Extinction rate of a population with double branching and erosion

Each site of an infinite chain is empty (0) or holds a particle (1). Strings of adjacent sites change as follows:
1 → 0 at rate 1
010 → 111 at rate 1
10 → 00 and 01 → 00 at rate 1 each
Bound the gap α above the empty state: the supremum of the rates at which the mean particle number decays exponentially from every finite start.

Bounds are rounded outwards (lower ones down, upper ones up). Percentages come from the printed bounds.

Let [w] count the occurrences of a pattern w, with * for any site, and let a prime denote the expected rate of change. Empty sites can be eliminated, as in [10] = [1] − [11]. Then
[1]′ = −[1] − 2[11] + 2[111]
[11]′ = 2[1] − 8[11] + 2[1*1] + 2[111] − [1*11] − [11*1] + 2[1111]
[1*1]′ = [1] − 2[11] − 6[1*1] + 3[111] + 2[1**1] − [1**11] + [1*111] − [11**1] + [111*1]
[111]′ = [1] − 2[11] + 2[1*1] − 6[111] + 2[1111] − 2[11*11] + 2[11111]

Lower bounds. These equations need not close. It is enough to find a combination F, at least a multiple of the particle number, with F′ ≤ −γF in every finite configuration; then α ≥ γ.
- F = [1] has F′ = −[1] − 2[11] + 2[111]. On the configurations 1, 11, 101, 111, 1001, 1011, 1101, 1111, −F′/F is 1.00, 2.00, 1.00, 1.67, 1.00, 1.67, 1.67, 1.50. In general −F′ − F = 2[011] ≥ 0, so α ≥ 1.
- F = 50[1] − 24[11] + 4[1*1] + 19[111] = 38[1] + 12[010] + 4[101] + 11[111] has F′ = −75[1] + 46[11] − 34[1*1] − 50[111] + 8[1**1] + 24[1*11] + 24[11*1] − 10[1111] − 4[1**11] + 4[1*111] − 4[11**1] − 38[11*11] + 4[111*1] + 38[11111]. On the configurations 1, 11, 101, 111, 1001, 1011, 1101, 1111, −F′/F is 1.50, 1.37, 1.77, 1.74, 1.42, 1.39, 1.39, 1.63. In general −F′ − 1.34F = 1.34[11] + 0.82[011] + 0.64[101] + 46[0111] + 4[00010] + 4[01000] + 36[01010] + 10[11011] ≥ 0, so α ≥ 1.34.

Upper bounds. Ending the process once its particles span more than 3 sites only speeds the decay. The shapes 1, 11, 101, 111 then have the generator G = [[−4,0,0,1], [4,−4,0,0], [6,0,−8,0], [0,4,1,−5]]. The vector f = (18, 31, 17, 42) has −Gf = (30, 52, 28, 69) ≤ 1.68f, so α ≤ 1.68. Widths 2, 4, 6, 9, 12 with f optimized give 4.00, 1.560, 1.54340, 1.54268, 1.54268 (the last in 3 s).

An F with F′ ≥ −γF likewise gives α ≤ γ. Linear programs over the patterns up to each length, verified in integers, give:
length | α ≥ | α ≤ | seconds
1 | 1.00 | 2.00 | 0.2
2 | 1.00 | 1.79 | 0.2
3 | 1.36 | 1.574 | 0.2
4 | 1.496 | 1.5471 | 0.3
5 | 1.5355 | 1.54283 | 0.4
6 | 1.54171 | 1.54270 | 0.7
8 | 1.54264 | 1.54268 | 16

So 1.54264 ≤ α ≤ 1.54268, a width of 0.0026% of the upper bound. Counts of single sites reach 65% of the upper bound.